Two-electron density-matrix bounds for singlet dichlorocarbene (CCl₂), (18e, 12o)

The model geometry, chosen for the singlet, is C2v, with these bond lengths in Å: each C–Cl 1.72. Angle: Cl1–C–Cl2 109°. H is the Coulomb Hamiltonian of 18 electrons in the 12 natural orbitals of a ¹A₁ CASSCF/cc-pVDZ solution, with 11 inner orbitals (5 a₁, 1 a₂, 1 b₁, 4 b₂) kept full. This finite model is defined by its integrals in double precision, and its lower bounds say nothing about the continuum.

Orbitals (C2v labels; main atomic weights):
1 (a₁), 2 (b₂): mainly s; Cl 3s 92%
3 (a₁): nonbonding; Cl 3p 96%
4 (b₂): nonbonding; Cl 3p 98%
5 (a₂): nonbonding π; Cl 3p 100%
6 (b₁): π(C–Cl); Cl 3p 80%, C 2p 20%
7 (a₁): σ(C–Cl); Cl 3p 51%, C 2s 39%
8 (b₂): σ(C–Cl); Cl 3p 66%, C 2p 32%
9 (a₁): on C; C 2p 51%, C 2s 36%
10 (b₁): π*(C–Cl); C 2p 80%, Cl 3p 19%
11 (a₁): σ*(C–Cl); Cl 3p 38%, C 2p 35%
12 (b₂): σ*(C–Cl); C 2p 57%, Cl 3p 32%

The determinant Φ with occupations |222222222000⟩ lies at −956.7601 hartree. E is H's lowest singlet eigenvalue, in millihartree (mEh) from there, and −E will be called the correlation energy. How closely does each positivity condition bound E, and what does it forbid?

Energy bounds are rounded outwards (lower ones down, upper ones up). The gaps and percentages that follow come from the printed numbers, and are rounded down where marked ≥.

⟨H⟩ is linear in the one- and two-electron density matrices (the moments), so its minimum under conditions that every state obeys is a lower bound, here certified in interval arithmetic. The minimizing moments are called the optimum. With annihilators a, occupations n = a†a and their total N, ⟨B†B⟩ ≥ 0 for any linear combination B of monomials aa (D), a†a† (Q) or a†a (G). For aaa (T1) or a†aa (T2), the three-electron terms cancel in ⟨B†B + BB†⟩ ≥ 0. The moments are spin-invariant, and obey the sum rules ⟨X(N − 18)⟩ = ⟨XS_z⟩ = 0 for X = 1 or a†a. So the 18 electrons form 45 singlet and 108 triplet pairs, and the 6 holes 6 and 9. The 1,515 distinct moments fill blocks of these sizes.
operators | A₁ | A₂ | B₁ | B₂
D, Q, spin 0 | 29 | 13 | 14 | 22
D, Q, spin 1 | 17 | 13 | 14 | 22
G, spin 0 | 46 | 26 | 28 | 44
G, spin 1 | 46 | 26 | 28 | 44
T1, spin 1/2 | 161 | 125 | 126 | 160
T1, spin 3/2 | 53 | 57 | 52 | 58
T2, spin 1/2 | 488 | 376 | 380 | 484
T2, spin 3/2 | 214 | 182 | 178 | 218

H couples Φ by V = 60 mEh to a function with occupations |222222220200⟩ that lies Δ = 306 above it, so those two alone reach about Δ/2 − √(V² + Δ²/4) = −11. Full CI (4,067 ¹A₁ functions) gives a state Ψ with the leading weights |222222222000⟩ 0.923, |222222220200⟩ 0.020, |222221212101⟩ 0.0062, |222222112011⟩ 0.0049, |222212212110⟩ 0.0038, |222221221110⟩ 0.0037 and occupations 1.999, 1.999, 1.998, 1.998, 1.989, 1.979, 1.975, 1.968, 1.936, 0.081, 0.040, 0.038. Ψ proves E ≤ −87.294 and is numerically exact, so a lower bound's gap to that is its own slack. Among cheaper upper bounds, CISD (117 functions) gives −80.3, CISDT (618 functions) gives −84.1 and CISDTQ (1,954 functions) gives −87.099.

In the ladder, Pauli caps each spin orbital at one electron. An eigenvalue is the least value of a condition's mean square over B with coefficients of norm 1, and the last column has those below −10⁻⁵ of the next two conditions, at each optimum.
conditions | E ≥ | gap | gap over −E | seconds | eigenvalues
D | −29523 | 29435.706 | 33720% | 2.2 | Q −7.8, G −70
D+Pauli | −19762 | 19674.706 | 22538% | 1.8 | Q −1.0, G −15
DQ | −396 | 308.706 | 354% | 2.1 | G −0.88, T1 −0.20
DG | −141.1 | 53.806 | 62% | 2.8 | Q −0.11, T1 −0.084
DQG | −96.79 | 9.496 | 11% | 3.6 | T1 −0.0062, T2 −0.0097
DQG+T1 | −93.97 | 6.676 | 7.6% | 7.6 | T2 −0.0036
DQG+T2 | −87.740 | 0.446 | 0.51% | 80 | –
DQG+T1+T2 | −87.740 | 0.446 | 0.51% | 83 | –

D alone lets orbital 2 [mainly s] hold 8.05 electrons, and Pauli closes 33% of the D gap.

The D+Pauli optimum violates Q, for example on orbitals 1 [mainly s] and 5 [nonbonding π]. For B = a†₁↑a†₅↑, B†B = (1−n₁↑)(1−n₅↑) = 1 − n₁↑ − n₅↑ + n₁↑n₅↑ has the rounded mean 0.000 in Ψ, but −0.998 in that optimum. In all, Q closes 98% of the D+Pauli gap. Imposing this inequality alone gives E ≥ −19671, or 0.5% of the gain from Q. All of Q on these 2 orbitals gives E ≥ −19652, or 0.6% of that gain.

The DQ optimum violates G, for example on orbitals 11, 12 [σ*(C–Cl)]. For B = a†₁₂↑a₁₁↑, B†B = n₁₁↑(1−n₁₂↑) = n₁₁↑ − n₁₁↑n₁₂↑ has the mean 0.019 in Ψ, but −0.066 in that optimum. In all, G closes 97% of the DQ gap. Imposing this inequality alone gives E ≥ −393, or 1.0% of the gain from G. All of G on these 2 orbitals gives E ≥ −392, or 1.3% of that gain.

The DG optimum violates Q, for example on orbitals 6 [π(C–Cl)] and 10 [π*(C–Cl)]. For B = a†₆↑a†₁₀↑, B†B = (1−n₆↑)(1−n₁₀↑) = 1 − n₆↑ − n₁₀↑ + n₆↑n₁₀↑ has the rounded mean 0.000 in Ψ, but −0.017 in that optimum. In all, Q closes 82% of the DG gap. Imposing this inequality alone gives E ≥ −139.5, or 3.6% of the gain from Q. All of Q on these 2 orbitals gives E ≥ −139.4, or 3.8% of that gain.

The DQG optimum violates T1, for example on orbitals 7, 8 [σ(C–Cl)], 9 [on C] and 11, 12 [σ*(C–Cl)]. Take B₁ = a₁₂↑a₉↑a₇↑ and B₂ = a₁₁↑a₈↑a₇↑ (braces are anticommutators).
rounded mean of | Ψ | DQG
{B₁†, B₁} = n₇↑n₉↑n₁₂↑ + (1−n₇↑)(1−n₉↑)(1−n₁₂↑) = 1 − n₇↑ − n₉↑ − n₁₂↑ + n₇↑n₉↑ + n₇↑n₁₂↑ + n₉↑n₁₂↑ | 0.0114 | 0.0098
{B₂†, B₂} = n₇↑n₈↑n₁₁↑ + (1−n₇↑)(1−n₈↑)(1−n₁₁↑) | 0.0063 | 0.0041
{B₁†, B₂} = [n₇↑ + (1−n₇↑)]a†₉↑a†₁₂↑a₁₁↑a₈↑ = a†₉↑a†₁₂↑a₁₁↑a₈↑ | −0.0068 | −0.0080
In the last column the cross term's size exceeds the Cauchy–Schwarz limit √(0.0098×0.0041) = 0.0063. For B = B₁ + B₂, ⟨B†B + BB†⟩ = 0.0098 + 0.0041 − 2×0.0080 = −0.0021, against 0.0041 in Ψ. In all, T1 closes 30% of the DQG gap. Imposing this 2×2 block alone gives E ≥ −96.66, or 4.6% of the gain from T1. All of T1 on these 5 orbitals gives E ≥ −96.24, or 20% of that gain.

The DQG optimum violates T2, for example on orbitals 7 [σ(C–Cl)], 9 [on C] and 10 [π*(C–Cl)]. Take B₁ = a†₇↓a₁₀↓a₉↑ and B₂ = a†₇↓a₁₀↓a₇↑.
rounded mean of | Ψ | DQG
{B₁†, B₁} = (1−n₇↓)n₉↑n₁₀↓ + n₇↓(1−n₉↑)(1−n₁₀↓) = n₇↓ − n₇↓n₉↑ − n₇↓n₁₀↓ + n₉↑n₁₀↓ | 0.0088 | 0.0104
{B₂†, B₂} = n₇↑(1−n₇↓)n₁₀↓ + (1−n₇↑)n₇↓(1−n₁₀↓) | 0.0072 | 0.0014
{B₁†, B₂} = [(1−n₇↓)n₁₀↓ − n₇↓(1−n₁₀↓)]a†₉↑a₇↑ = −(n₇↓ − n₁₀↓)a†₉↑a₇↑ | 0.0050 | 0.0066
In the last column the cross term's size exceeds the Cauchy–Schwarz limit √(0.0104×0.0014) = 0.0038. For B = B₁ − 2B₂, ⟨B†B + BB†⟩ = 0.0104 + 4×0.0014 − 4×0.0066 = −0.0104, against 0.0176 in Ψ. In all, T2 closes 95% of the DQG gap. Imposing this 2×2 block alone gives E ≥ −96.67, or 1.3% of the gain from T2. All of T2 on these 3 orbitals gives E ≥ −96.56, or 2.5% of that gain.

The DQG+T1 optimum violates T2, for example on orbitals 7 [σ(C–Cl)] and 9 [on C]. Take B₁ = a†₉↓a₉↑a₇↑ and B₂ = a†₇↓a₉↑a₇↑.
rounded mean of | Ψ | DQG+T1
{B₁†, B₁} = n₇↑n₉↑(1−n₉↓) + (1−n₇↑)(1−n₉↑)n₉↓ = n₉↓ + n₇↑n₉↑ − n₇↑n₉↓ − n₉↑n₉↓ | 0.0054 | 0.0086
{B₂†, B₂} = n₇↑(1−n₇↓)n₉↑ + (1−n₇↑)n₇↓(1−n₉↑) | 0.0050 | 0.0024
{B₁†, B₂} = −[n₇↑n₉↑ − (1−n₇↑)(1−n₉↑)]a†₇↓a₉↓ = (1 − n₇↑ − n₉↑)a†₇↓a₉↓ | 0.0048 | 0.0054
In the last column the cross term's size exceeds the Cauchy–Schwarz limit √(0.0086×0.0024) = 0.0045. For B = B₁ − 2B₂, ⟨B†B + BB†⟩ = 0.0086 + 4×0.0024 − 4×0.0054 = −0.0034, against 0.0062 in Ψ. In all, T2 closes 93% of the DQG+T1 gap. Imposing this 2×2 block alone gives E ≥ −93.93, or 0.6% of the gain from T2. All of T2 on these 2 orbitals gives E ≥ −93.93, or 0.6% of that gain.

The optima's moments, here and above, are uncertified. In this selection, n with no arrow counts both spins, and S is an orbital's spin.
rounded mean of | Ψ | DQG+T1+T2 | DQG+T1 | DQG | DQ
n₁ | 1.999 | 1.999 | 1.999 | 1.999 | 1.997
n₂ | 1.999 | 1.999 | 1.999 | 1.999 | 1.996
n₃ | 1.998 | 1.998 | 1.997 | 1.997 | 1.927
n₄ | 1.998 | 1.998 | 1.996 | 1.997 | 1.802
n₅ | 1.989 | 1.988 | 1.985 | 1.985 | 1.951
n₆ | 1.979 | 1.979 | 1.975 | 1.975 | 1.787
n₇ | 1.975 | 1.975 | 1.974 | 1.971 | 1.864
n₈ | 1.968 | 1.967 | 1.966 | 1.964 | 1.809
n₉ | 1.936 | 1.935 | 1.922 | 1.915 | 1.809
n₁₀ | 0.081 | 0.083 | 0.102 | 0.111 | 0.638
n₁₁ | 0.040 | 0.041 | 0.044 | 0.044 | 0.207
n₁₂ | 0.038 | 0.038 | 0.041 | 0.042 | 0.213
a†₁₀↑a†₁₀↓a₉↓a₉↑ | −0.139 | −0.140 | −0.146 | −0.160 | −0.099
a†₁₂↑a†₁₂↓a₈↓a₈↑ | −0.061 | −0.062 | −0.071 | −0.073 | −0.256
a†₁₁↑a†₁₁↓a₇↓a₇↑ | −0.056 | −0.057 | −0.072 | −0.084 | −0.187
S₆·S₁₀ | −0.010 | −0.010 | −0.009 | −0.009 | −0.095
S₈·S₁₂ | −0.008 | −0.007 | −0.007 | −0.006 | 0.004

So −87.740 ≤ E ≤ −87.294. CISD provably holds at least 80.3/96.79 ≥ 82.9% of the correlation energy by DQG, and 80.3/87.740 ≥ 91.5% by DQG+T1+T2.